Density-matrix bounds for lithioethylene (LiCHCH₂) as it twists about C1–C2, (6e, 6o)

The model geometry is planar Cs, with these bond lengths in Å: C1–C2 1.35; Li–C2 1.91; C1–H1 1.10; C1–H2 1.10; C2–H3 1.10. Angles: Li–C2–C1 104°, H1–C1–C2 126°, H2–C1–C2 123°, H3–C2–C1 113°. Dihedral: H1–C1–C2–Li 180°. From there the two halves turn rigidly about C1–C2, until the dihedral H1–C1–C2–Li is θ = 180°, 160°, 140°, 125°, 110°, 100° and 90°. At each point H is the Coulomb Hamiltonian of 6 electrons in the 6 natural orbitals of a singlet CASSCF/cc-pVDZ solution, with 6 inner orbitals kept full. This finite model is defined by its integrals in double precision, and its lower bounds say nothing about the continuum.

Orbitals at 180° (main atomic weights):
1: σ(C1–C2); C2 2p 33%, C1 2p 30%, C2 2s 16%
2: σ(C2–H3); C2 2p 48%, H3 1s 38%
3: π(C1–C2); C1 2p 54%, C2 2p 44%
4: π*(C1–C2); C2 2p 55%, C1 2p 45%
5: σ*(C2–H3); H3 1s 45%, C2 2s 24%
6: σ*(C1–C2); C2 2p 40%, C1 2s 23%, C1 2p 20%

E(θ) is H's lowest singlet eigenvalue, in millihartree (mEh) from −84.869 hartree. The correlation energy will mean its depth below the restricted Hartree–Fock solution of H that is reached from Φ, the closed-shell determinant of these orbitals with most weight in that state. How do the lower bounds hold up along this path, and do MP2 or coupled cluster fall below them?

Energy bounds are rounded outwards (lower ones down, upper ones up), and MP2, CCSD and CCSD(T) energies towards E. The bounds' gaps, and the percentages that follow, come from the printed numbers.

⟨H⟩ is linear in the one- and two-electron density matrices (the moments), so its minimum under conditions that every state obeys is a lower bound, here certified in interval arithmetic. The minimizing moments are called the optimum. With annihilators a, occupations n = a†a and their total N, ⟨B†B⟩ ≥ 0 for any linear combination B of monomials aa (D), a†a† (Q) or a†a (G). For aaa (T1) or a†aa (T2), the three-electron terms cancel in ⟨B†B + BB†⟩ ≥ 0. The moments are spin-invariant, and obey the sum rules ⟨X(N − 6)⟩ = ⟨XS_z⟩ = 0 for X = 1 or a†a.

Full CI gives the trial state Ψ, which is numerically exact, so the gaps below are the lower bounds' own slack.
θ | natural occupations | weight of Φ | correlation energy | E ≤
180° | 1.98 1.98 1.94 0.06 0.02 0.02 | 0.95 | 70.9 | −71.185
160° | 1.98 1.98 1.93 0.07 0.02 0.02 | 0.95 | 71.4 | −64.658
140° | 1.98 1.98 1.93 0.07 0.02 0.02 | 0.94 | 72.7 | −45.276
125° | 1.98 1.98 1.91 0.09 0.02 0.02 | 0.94 | 74.6 | −22.812
110° | 1.98 1.98 1.89 0.11 0.02 0.02 | 0.93 | 77.5 | 5.405
100° | 1.98 1.98 1.86 0.14 0.02 0.02 | 0.91 | 80.2 | 26.398
90° | 1.98 1.98 1.84 0.16 0.02 0.02 | 0.90 | 82.1 | 47.672

Lower bounds, with each gap as a share of the correlation energy:
θ | DQ | DQG | DQG+T1 | DQG+T1+T2
180° | −265.2 (274%) | −75.36 (5.9%) | −72.115 (1.3%) | −71.321 (0.19%)
160° | −258.1 (271%) | −68.90 (5.9%) | −65.598 (1.3%) | −64.793 (0.19%)
140° | −237.1 (264%) | −49.72 (6.1%) | −46.248 (1.3%) | −45.410 (0.18%)
125° | −212.7 (255%) | −27.54 (6.3%) | −23.831 (1.4%) | −22.943 (0.18%)
110° | −181.5 (241%) | 0.20 (6.7%) | 4.300 (1.4%) | 5.277 (0.17%)
100° | −158.8 (231%) | 20.75 (7.0%) | 25.199 (1.5%) | 26.271 (0.16%)
90° | −142.1 (231%) | 41.65 (7.3%) | 46.359 (1.6%) | 47.540 (0.16%)
mean seconds | 0.08 | 0.1 | 0.2 | 1.6

Next is the DQG optimum, uncertified. An eigenvalue is the least value of a condition's mean square over B with coefficients of norm 1 (– if above −10⁻⁵).
θ | DQG gap | largest difference from Ψ's occupations | T1 eigenvalue | T2 eigenvalue | gap closed by T1
180° | 4.175 | 0.0067 | −0.0031 | −0.0049 | 78%
160° | 4.242 | 0.0071 | −0.0033 | −0.0051 | 78%
140° | 4.444 | 0.0082 | −0.0035 | −0.0056 | 78%
125° | 4.728 | 0.0097 | −0.0037 | −0.0057 | 78%
110° | 5.205 | 0.012 | −0.0039 | −0.0060 | 79%
100° | 5.648 | 0.014 | −0.0041 | −0.0063 | 79%
90° | 6.022 | 0.015 | −0.0045 | −0.0066 | 78%

At 180°, Ψ has the leading weights |222000⟩ 0.950, |220200⟩ 0.026, |121101⟩ 0.0047 (digits are occupations of that point's natural orbitals, in order). The DQG optimum violates T1, for example on orbitals 2 [σ(C2–H3)], 5 [σ*(C2–H3)] and 6 [σ*(C1–C2)]. Take B₁ = a₆↓a₆↑a₂↑ and B₂ = a₆↑a₅↓a₂↑ (braces are anticommutators).
rounded mean of | Ψ | DQG
{B₁†, B₁} = n₂↑n₆↑n₆↓ + (1−n₂↑)(1−n₆↑)(1−n₆↓) = 1 − n₂↑ − n₆↑ − n₆↓ + n₂↑n₆↑ + n₂↑n₆↓ + n₆↑n₆↓ | 0.0073 | 0.0058
{B₂†, B₂} = n₂↑n₅↓n₆↑ + (1−n₂↑)(1−n₅↓)(1−n₆↑) | 0.0014 | 0.0008
{B₁†, B₂} = −[n₂↑n₆↑ − (1−n₂↑)(1−n₆↑)]a†₆↓a₅↓ = (1 − n₂↑ − n₆↑)a†₆↓a₅↓ | −0.0028 | −0.0035
In the last column the cross term's size exceeds the Cauchy–Schwarz limit √(0.0058×0.0008) = 0.0022. For B = B₁ + 2B₂, ⟨B†B + BB†⟩ = 0.0058 + 4×0.0008 − 4×0.0035 = −0.0050, against 0.0017 in Ψ. Alone, this 2×2 block gives E ≥ −75.30, closing 1.4% of the gap.

That optimum also violates T2, for example on orbitals 1 [σ(C1–C2)], 2 [σ(C2–H3)] and 6 [σ*(C1–C2)]. Take B₁ = a†₁↓a₆↑a₂↑ and B₂ = a†₂↓a₆↑a₂↑.
rounded mean of | Ψ | DQG
{B₁†, B₁} = (1−n₁↓)n₂↑n₆↑ + n₁↓(1−n₂↑)(1−n₆↑) = n₁↓ − n₁↓n₂↑ − n₁↓n₆↑ + n₂↑n₆↑ | 0.0072 | 0.0056
{B₂†, B₂} = n₂↑(1−n₂↓)n₆↑ + (1−n₂↑)n₂↓(1−n₆↑) | 0.0018 | 0.0010
{B₁†, B₂} = −[n₂↑n₆↑ − (1−n₂↑)(1−n₆↑)]a†₂↓a₁↓ = (1 − n₂↑ − n₆↑)a†₂↓a₁↓ | 0.0032 | 0.0034
In the last column the cross term's size exceeds the Cauchy–Schwarz limit √(0.0056×0.0010) = 0.0024. For B = B₁ − 2B₂, ⟨B†B + BB†⟩ = 0.0056 + 4×0.0010 − 4×0.0034 = −0.0040, against 0.0016 in Ψ. Alone, this 2×2 block gives E ≥ −75.32, closing 1.0% of the gap.

At 90°, where the DQG gap is largest in mEh, Ψ has the leading weights |222000⟩ 0.903, |220200⟩ 0.071, |121101⟩ 0.0054. The DQG optimum violates T1, for example on orbitals 3 [π(C1–C2)], 4 [π*(C1–C2)] and 6 [σ*(C1–C2)]. Take B₁ = a₆↓a₄↑a₃↑ and B₂ = a₆↑a₄↑a₃↓.
rounded mean of | Ψ | DQG
{B₁†, B₁} = n₃↑n₄↑n₆↓ + (1−n₃↑)(1−n₄↑)(1−n₆↓) = 1 − n₃↑ − n₄↑ − n₆↓ + n₃↑n₄↑ + n₃↑n₆↓ + n₄↑n₆↓ | 0.0022 | 0.0006
{B₂†, B₂} = n₃↓n₄↑n₆↑ + (1−n₃↓)(1−n₄↑)(1−n₆↑) | 0.0024 | −0.0004
{B₁†, B₂} = [n₄↑ + (1−n₄↑)]a†₃↑a†₆↓a₆↑a₃↓ = a†₃↑a†₆↓a₆↑a₃↓ | 0.0011 | 0.0020
The last column's −0.0004 for B₂ is already impossible, and the cross term makes it worse. For B = B₁ − B₂, ⟨B†B + BB†⟩ = 0.0006 − 0.0004 − 2×0.0020 = −0.0038, against 0.0024 in Ψ. Alone, this 2×2 block gives E ≥ 41.70, closing 0.8% of the gap.

That optimum also violates T2, for example on orbitals 1 [σ(C1–C2)], 3 [π(C1–C2)] and 6 [σ*(C1–C2)]. Take B₁ = a†₆↓a₆↑a₁↑ and B₂ = a†₃↓a₃↑a₁↑.
rounded mean of | Ψ | DQG
{B₁†, B₁} = n₁↑n₆↑(1−n₆↓) + (1−n₁↑)(1−n₆↑)n₆↓ = n₆↓ + n₁↑n₆↑ − n₁↑n₆↓ − n₆↑n₆↓ | 0.0025 | 0.0017
{B₂†, B₂} = n₁↑n₃↑(1−n₃↓) + (1−n₁↑)(1−n₃↑)n₃↓ | 0.0027 | 0.0004
{B₁†, B₂} = [n₁↑ + (1−n₁↑)]a†₃↓a†₆↑a₆↓a₃↑ = a†₃↓a†₆↑a₆↓a₃↑ | 0.0011 | 0.0020
In the last column the cross term's size exceeds the Cauchy–Schwarz limit √(0.0017×0.0004) = 0.0008. For B = B₁ − B₂, ⟨B†B + BB†⟩ = 0.0017 + 0.0004 − 2×0.0020 = −0.0019, against 0.0030 in Ψ. Alone, this 2×2 block gives E ≥ 41.67, closing 0.3% of the gap.

MP2, CCSD (iterated from the CISD amplitudes) and CCSD(T) are floating-point values for the same H, on the restricted Hartree–Fock solution that Φ relaxes to.
θ | HOMO–LUMO gap (hartree) | MP2 | CCSD | CCSD(T)
180° | 0.65 | −54.6 | −70.85 | −70.993
160° | 0.64 | −47.8 | −64.32 | −64.463
140° | 0.60 | −27.4 | −44.92 | −45.07
125° | 0.57 | −3.6 | −22.43 | −22.59
110° | 0.52 | 26.9 | 5.84 | 5.66
100° | 0.48 | 50.2 | 26.89 | 26.68
90° | 0.46 | 72.8 | 48.31 | 48.01
All the values shown lie above the upper bounds, and so above E.

One point's lower bound and another's upper bound enclose E(90°) − E(180°), which the trial energies put at 118.857.
conditions | at least | at most | width over that
DQG | 41.65 − (−71.185) = 112.835 | 47.672 − (−75.36) = 123.032 | 8.6%
DQG+T1 | 46.359 − (−71.185) = 117.544 | 47.672 − (−72.115) = 119.787 | 1.9%
DQG+T1+T2 | 47.540 − (−71.185) = 118.725 | 47.672 − (−71.321) = 118.993 | 0.23%
DQG proves that 180° is the lowest of these points in this orbital space, whereas DQ cannot rule out 160°, 140°, 125°, 110°, 100° or 90°.